BH⁵⁺ at a bond length of 1: bounding the mean distance from the nucleus of charge 5 from both sides by a moment bootstrap

An electron moves around two fixed nuclei on the z axis: A, of charge 5, at z = −0.5, and B, of charge 1, at z = 0.5. The boron nucleus is A, not B. The electron's distances are a from A and b from B. E is the ground-state energy. In atomic units, without the constant Coulomb energy between A and B,
  H = −∇²/2 + V, with V = −5/a − 1/b.
Take it as known from a trial state that E ≤ −13.504. The trial state's other means are not bounds, however. The task is to bound the mean distance from the nucleus of charge 5 in the exact state, without a basis set.

The configurations are |a − b| ≤ 1 ≤ a + b. Let c = (a² + b² − 1)/(2ab), the cosine of the angle between the directions to A and B. The lowest state is unique and has no nodes, so it is a function of a and b. With Δ = ∇²,
  |∇a|² = 1, |∇b|² = 1, ∇a·∇b = c, Δa = 2/a, Δb = 2/b.
The quantity to bound is the mean of O = a. In the trial state, which comes from a large variational calculation, this mean is about 0.3003 (computed).

Let ψ be the lowest state, ⟨X⟩ the mean of X with weight |ψ|², and g = ∇ ln ψ. For any function f, ⟨f(H − E)⟩ = 0, which after integrating by parts reads
  ⟨f|g|²/2 + f(V − E) − Δf/4⟩ = 0.
For any vector field Y, integrating by parts gives
  ⟨Y·g + div Y/2⟩ = 0,
where div(h∇v) = ∇h·∇v + hΔv. Here Y and ∇f must stay bounded near the charges, have no jumps, and grow at most like a power, so that no boundary term is left. The bootstrap keeps a few of these identities, forgets that they come from a wave function, and allows any probability distribution of the configuration and of g that satisfies them. The bound is the most extreme mean of any allowed distribution. An identity that this distribution already satisfies can't improve it alone. One that it violates may not either, if other distributions tie with it. To prove a bound, add the identities with multipliers, so that f and Y become sums. Completing the square in g gives
  ⟨f(V − E) − Δf/4 + div Y/2 − |Y|²/(2f)⟩ ≤ 0, provided that f ≥ 0.
As f ≥ 0, this stays true with E raised to −13.504. Call the function in these brackets U. Then if O + U ≥ C everywhere, ⟨O⟩ ≥ C, and if O − U ≤ C everywhere, ⟨O⟩ ≤ C. “Proved” means that this was verified rigorously for all configurations by Bernstein subdivision. Proved bounds are rounded outwards. Limits are for ε → 0⁺, and a vanishing probability can still add to a mean that is large there. The distributions are rounded, so they meet even the kept identities only to within about 3% of their terms.

Each round scans a list of 27 simple identities (26 for the upper bound) for single additions, taking each f with its matching Y. It also looks for groups, by adding all the identities up to some degree and, if they gain, dropping the least useful in turn. It sets aside additions that gain too little, are numerically doubtful, or would bring more than 6 new identities or 14 in all. Of the rest it keeps the one with the largest estimate of ln(old gap/new gap)/(n + 1), even if another has a better bound. Here n is the number of identities added, and the gap is to the trial state's mean of O. Any other additions shown are picked afterwards, and only if their bounds are worse and don't nearly tie. The tests on the distributions also come afterwards, and play no part in the choice.

First the lower bound. Start with (1), (2) and (3):
  (1) f = 1: ⟨|g|²⟩/2 − 5⟨1/a⟩ − ⟨1/b⟩ − E = 0.
  (2) Y = ∇a: ⟨∇a·g⟩ + ⟨1/a⟩ = 0.
  (3) Y = ∇b: ⟨∇b·g⟩ + ⟨1/b⟩ = 0.
With f = 0.004 and Y = 0.03∇a + 0.004∇b, ⟨O⟩ ≥ 0.109 is proved.

Round 1. Some of the candidate identities:
  (4) f = b: ⟨b|g|²⟩/2 − ⟨1/b⟩/2 − 1 − 5⟨b/a⟩ − E⟨b⟩ = 0.
  (5) f = a: ⟨a|g|²⟩/2 − ⟨1/a⟩/2 − 5 − ⟨a/b⟩ − E⟨a⟩ = 0.
  (6) f = ab: ⟨ab|g|²⟩/2 − ⟨a/b⟩/2 − ⟨b/a⟩/2 − ⟨a⟩ − 5⟨b⟩ − ⟨c⟩/2 − E⟨ab⟩ = 0.
  (7) Y = ab∇a: ⟨ab∇a·g⟩ + 3⟨b⟩/2 + ⟨ac⟩/2 = 0.
  (8) Y = ab∇b: ⟨ab∇b·g⟩ + 3⟨a⟩/2 + ⟨bc⟩/2 = 0.
  (9) Y = a∇a: ⟨a∇a·g⟩ + 3/2 = 0.
  (10) Y = a∇b: ⟨a∇b·g⟩ + ⟨a/b⟩ + ⟨c⟩/2 = 0.
  (11) Y = b∇a: ⟨b∇a·g⟩ + ⟨b/a⟩ + ⟨c⟩/2 = 0.
Adding identities to those kept so far would give (computed):
  (6), (7) and (8): ⟨O⟩ ≥ 0.174
  (5), (9) and (10): ⟨O⟩ ≥ 0.208
  (4), (5) and (11): ⟨O⟩ ≥ 0.235
Keep (4), (5) and (11). Leaving one of them out would give, for example (computed):
  (4) and (5) alone: ⟨O⟩ ≥ 0.147
  (4) and (11) alone: ⟨O⟩ ≥ 0.183
With f = 0.0323 − 0.022a + 0.0883b and Y = (0.1 + 0.5b)∇a + 0.055∇b, ⟨O⟩ ≥ 0.232 is proved.
The allowed distribution with the smallest ⟨O⟩ is about this one (computed), which no wave function has:
  probability 0.635 at a = 0.235, b = 1.235 (on the axis, on the side of A), with g = −5.27∇a − 0.4∇b
  probability 0.34 at a = 0.12, b = 0.88 (between A and B, on the side of A), with g = −5.03∇a − 0.51∇b
  probability 0.025 at a = 1.016, b = 0.016 (on the axis, on the side of B), with g = −9.51∇a − 4.84∇b
  probability 0.019ε at a = 1/ε, b = 1/ε + 1 (far away, on the axis, on the side of A), with g = −7.54∇a

Round 2. Some of the candidate identities, tested on this distribution with E = −13.504:
  (12) f = a²: ⟨a²|g|²⟩/2 − 3/2 − ⟨a²/b⟩ − 5⟨a⟩ − E⟨a²⟩ = 0.
    Here the left side tends to +∞.
  (13) Y = a²∇a: ⟨a²∇a·g⟩ + 2⟨a⟩ = 0.
    Here the left side tends to −∞.
  (14) Y = a²∇b: ⟨a²∇b·g⟩ + ⟨a²/b⟩ + ⟨ac⟩ = 0.
    Here the left side tends to −∞.
  (10) as above.
    Here the left side is −1.17 + 1.75 + 0.16 ≈ 0.74.
  (9) as above.
    Here the left side is −1.54 + 1.50 ≈ −0.04.
Adding identities to those kept so far would give (computed):
  (12), (13) and (14): ⟨O⟩ ≥ 0.281
  (10): ⟨O⟩ ≥ 0.242
  (9): ⟨O⟩ ≥ 0.247
Keep (12), (13) and (14). Leaving one of them out would give, for example (computed):
  (12) and (13) alone: ⟨O⟩ ≥ 0.263
  (12) and (14) alone: ⟨O⟩ ≥ 0.278
With f = 0.1011 − 0.0414a + 0.021b + 0.004a² and Y = (0.49 + 0.1b − 0.08a²)∇a + (0.0143 + 0.06a²)∇b, ⟨O⟩ ≥ 0.2798 is proved.
The allowed distribution with the smallest ⟨O⟩ is about this one (computed), which no wave function has:
  probability 0.55 at a = 0.288, b = 1.288 (on the axis, on the side of A), with g = −5.25∇a − 0.17∇b
  probability 0.41 at a = 0.255, b = 0.745 (between A and B, on the side of A), with g = −5.25∇a − 0.17∇b
  probability 0.026 at a = 0.015, b = 1.015 (on the axis, on the side of A), with g = −4.86∇a − 0.12∇b
  probability 0.014 at a = 1.28, b = 0.28 (on the axis, on the side of B), with g = −6.39∇a − 1.9∇b
  probability 0.066ε at a = 1 + ε, b = ε (at B), with g = −6.44∇a − 1.2∇b

Round 3. Some of the candidate identities, tested on this distribution with E = −13.504:
  (15) f = a²b: ⟨a²b|g|²⟩/2 − ⟨a²/b⟩/2 − 3⟨b⟩/2 − ⟨a²⟩ − 5⟨ab⟩ − ⟨ac⟩ − E⟨a²b⟩ = 0.
    Here the left side is 1.34 − 0.11 − 1.57 − 0.10 − 1.44 − 0.07 + 1.15 ≈ −0.80.
  (16) Y = a²b∇b: ⟨a²b∇b·g⟩ + 3⟨a²⟩/2 + ⟨abc⟩ = 0.
    Here the left side is −0.271 + 0.143 + 0.132 ≈ 0.004.
  (10) as above.
    Here the left side is −0.478 + 0.394 + 0.090 ≈ 0.006.
  (17) Y = b∇b: ⟨b∇b·g⟩ + 3/2 = 0.
    Here the left side is −2.45 + 1.50 ≈ −0.95.
  (18) f = b²: ⟨b²|g|²⟩/2 − 3/2 − 5⟨b²/a⟩ − ⟨b⟩ − E⟨b²⟩ = 0.
    Here the left side is 16.7 − 1.5 − 29.2 − 1.0 + 15.8 ≈ 0.8.
  (19) Y = b²∇a: ⟨b²∇a·g⟩ + ⟨b²/a⟩ + ⟨bc⟩ = 0.
    Here the left side is −6.24 + 5.85 + 0.43 ≈ 0.04.
  (20) Y = b²∇b: ⟨b²∇b·g⟩ + 2⟨b⟩ = 0.
    Here the left side is −3.93 + 2.09 ≈ −1.84.
  (21) Y = a²b∇a: ⟨a²b∇a·g⟩ + 2⟨ab⟩ + ⟨a²c⟩/2 = 0.
    Here the left side is −0.473 + 0.575 + 0.021 ≈ 0.123.
  (8) as above.
    Here the left side is −0.754 + 0.422 + 0.217 ≈ −0.115.
Adding identities to those kept so far would give (computed):
  (10): no gain (meaning under about 1% of what is left to gain)
  (17): ⟨O⟩ ≥ 0.2820
  (18), (19) and (20): ⟨O⟩ ≥ 0.2820
  (15), (16) and (21): ⟨O⟩ ≥ 0.2886
  (8): ⟨O⟩ ≥ 0.2818
Keep (15), (16) and (21). Leaving one of them out would give, for example (computed):
  (15) and (16) alone: ⟨O⟩ ≥ 0.2809
  (15) and (21) alone: ⟨O⟩ ≥ 0.2813
With f = 0.19439 − 0.032a + 0.0116b − 0.0366a² + 0.012a²b and Y = (0.914 + 0.1b − 0.3a² + 0.16a²b)∇a + (0.018 + 0.12a² − 0.13a²b)∇b, ⟨O⟩ ≥ 0.288 is proved.
The allowed distribution with the smallest ⟨O⟩ is about this one (computed), which no wave function has:
  probability 0.55596 at a = 0.253, b = 1.253 (on the axis, on the side of A), with g = −5.18∇a − 0.076∇b
  probability 0.36 at a = 0.3, b = 0.7 (between A and B, on the side of A), with g = −5.08∇a − 0.11∇b
  probability 0.043 at a = 0.025, b = 0.975 (between A and B, on the side of A), with g = −4.94∇a − 0.088∇b
  probability 0.04 at a = 0.9, b = 1.22 (on the side of A), with g = −5.87∇a + 0.082∇b
  probability 0.001 at a = 1.8, b = 0.8 (on the axis, on the side of B), with g = −7.45∇a − 1.2∇b
  probability 0.00004 at a = 3.22, b = 2.58 (on the side of B), with g = −37.3∇a + 35.3∇b
  probability 0.011ε at a = 1 + ε, b = ε (at B), with g = −4.88∇a − 1.1∇b

Round 4. Some of the candidate identities, tested on this distribution with E = −13.504:
  (19) as above.
    Here the left side is −6.02 + 5.74 + 0.43 ≈ 0.15.
  (17) as above.
    Here the left side is −2.38 + 1.50 ≈ −0.88.
  (10) as above.
    Here the left side is −0.335 + 0.310 + 0.089 ≈ 0.064.
Adding identities to those kept so far would give (computed):
  (19): ⟨O⟩ ≥ 0.2939
  (17): ⟨O⟩ ≥ 0.2928
  (10): ⟨O⟩ ≥ 0.2911
Keep (19). With f = 0.34815 − 0.0227a − 0.0033b − 0.116a² + 0.05a²b and Y = (1.733 − 0.1b − 0.8a² + 0.08b² + 0.45a²b)∇a + (0.02 + 0.27a² − 0.27a²b)∇b, ⟨O⟩ ≥ 0.2936 is proved.

Now the upper bound. Start with (1), (2) and (3).
No bound is found with these alone, so the search first adds (12), (13) and (14).
With f = 0.012 + 0.186a² and Y = (0.06 + 0.7a²)∇a + (0.2a² − 0.0012)∇b, ⟨O⟩ ≤ 0.35 is proved.

Round 1. Adding identities to those kept so far would give (computed):
  (11): ⟨O⟩ ≤ 0.331
  (19): ⟨O⟩ ≤ 0.332
  (15), (16) and (21): ⟨O⟩ ≤ 0.312
  (5), (9) and (10): ⟨O⟩ ≤ 0.327
  (17): ⟨O⟩ ≤ 0.333
Keep (15), (16) and (21). Leaving one of them out would give, for example (computed):
  (15) and (21) alone: ⟨O⟩ ≤ 0.328
  (15) and (16) alone: ⟨O⟩ ≤ 0.342
With f = 0.00795 + 0.1991a² and Y = (0.04 + 0.75a² + 0.2a²b)∇a + (0.003 + 0.24a² − 0.2a²b)∇b, ⟨O⟩ ≤ 0.3126 is proved.

Round 2. Some of the candidate identities:
  (22) Y = a³∇a: ⟨a³∇a·g⟩ + 5⟨a²⟩/2 = 0.
Adding identities to those kept so far would give (computed):
  (17): ⟨O⟩ ≤ 0.3114
  (22): ⟨O⟩ ≤ 0.3055
  (5), (9) and (10): ⟨O⟩ ≤ 0.3087
Keep (22). With f = 0.05153 + 0.0778a² + 0.129a²b and Y = (0.258 + 0.25a² − 0.11a³ + 0.8a²b)∇a + (−0.001 + 0.21a² − 0.02a²b)∇b, ⟨O⟩ ≤ 0.3057 is proved.
The allowed distribution with the largest ⟨O⟩ is about this one (computed), which no wave function has:
  probability 0.358 at a = 0.491, b = 1.14 (on the side of A), with g = −4.97∇a − 0.42∇b
  probability 0.31 at a = 0.162, b = 1.162 (on the axis, on the side of A), with g = −5.02∇a − 0.068∇b
  probability 0.25 at a = 0.27, b = 0.73 (between A and B, on the side of A), with g = −4.94∇a − 0.21∇b
  probability 0.077 at a = 0.0525, b = 0.9475 (between A and B, on the side of A), with g = −5.01∇a + 0.0091∇b
  probability 0.005 at a = 1.12, b = 0.12 (on the axis, on the side of B), with g = −3.19∇a − 1.54∇b
  probability 0.0032ε³ at a = 1/ε, b = 1/ε + 1 (far away, on the axis, on the side of A), with g = −5.35∇a + 0.16∇b

Round 3. Some of the candidate identities, tested on this distribution with E = −13.504:
  (7) as above.
    Here the left side is −1.59 + 1.54 + 0.03 ≈ −0.02.
  (23) Y = b³∇a: ⟨b³∇a·g⟩ + ⟨b³/a⟩ + 3⟨b²c⟩/2 = 0.
    Here the left side is −6.02 + 5.69 + 0.66 ≈ 0.33.
  (10) as above.
    Here the left side is −0.438 + 0.341 + 0.080 ≈ −0.017.
Adding identities to those kept so far would give (computed):
  (7): ⟨O⟩ ≤ 0.3053
  (23): ⟨O⟩ ≤ 0.3045
  (10): no gain
Keep (23). With f = 0.13634 + 0.0678a² + 0.1426a²b and Y = (0.675 + 0.13a² − 0.1a³ + 0.93a²b + 0.007b³)∇a + (0.0047 + 0.29a² − 0.096a²b)∇b, ⟨O⟩ ≤ 0.3047 is proved.
The allowed distribution with the largest ⟨O⟩ is about this one (computed), which no wave function has:
  probability 0.393 at a = 0.453, b = 1.076 (on the side of A), with g = −4.99∇a − 0.24∇b
  probability 0.38 at a = 0.179, b = 1.097 (on the side of A), with g = −5.02∇a − 0.074∇b
  probability 0.13 at a = 0.31, b = 0.69 (between A and B, on the side of A), with g = −4.91∇a − 0.17∇b
  probability 0.084 at a = 0.0525, b = 0.9475 (between A and B, on the side of A), with g = −4.99∇a − 0.038∇b
  probability 0.008 at a = 1, b = 2 (on the axis, on the side of A), with g = −5.36∇a − 0.21∇b
  probability 0.005 at a = 1.16, b = 0.16 (on the axis, on the side of B), with g = −3.46∇a − 1.45∇b

Round 4. Some of the candidate identities, tested on this distribution with E = −13.504:
  (24) f = a³: ⟨a³|g|²⟩/2 − 3⟨a⟩ − ⟨a³/b⟩ − 5⟨a²⟩ − E⟨a³⟩ = 0.
    Here the left side is 0.762 − 0.914 − 0.094 − 0.601 + 0.789 ≈ −0.058.
  (25) Y = a³∇b: ⟨a³∇b·g⟩ + ⟨a³/b⟩ + 3⟨a²c⟩/2 = 0.
    Here the left side is −0.148 + 0.094 + 0.059 ≈ 0.005.
  (17) as above.
    Here the left side is −1.45 + 1.50 ≈ 0.05.
  (9) as above.
    Here the left side is −1.53 + 1.50 ≈ −0.03.
  (10) as above.
    Here the left side is −0.443 + 0.331 + 0.087 ≈ −0.025.
  (8) as above.
    Here the left side is −0.573 + 0.457 + 0.127 ≈ 0.011.
Adding identities to those kept so far would give (computed):
  (24) and (25): ⟨O⟩ ≤ 0.3032
  (17): no gain
  (9): ⟨O⟩ ≤ 0.3038
  (10): ⟨O⟩ ≤ 0.3045
  (8): no gain
Keep (24) and (25). Leaving one of them out would give, for example (computed):
  (25) alone: no gain
  (24) alone: ⟨O⟩ ≤ 0.3033
With f = 0.09926 + 0.1287a² − 0.06a³ + 0.0845a²b and Y = (0.49 + 0.44a² − 0.39a³ + 0.56a²b + 0.007b³)∇a + (0.0048 + 0.19a² + 0.03a³ − 0.08a²b)∇b, ⟨O⟩ ≤ 0.3034 is proved.

Together, 0.2936 ≤ ⟨O⟩ ≤ 0.3034.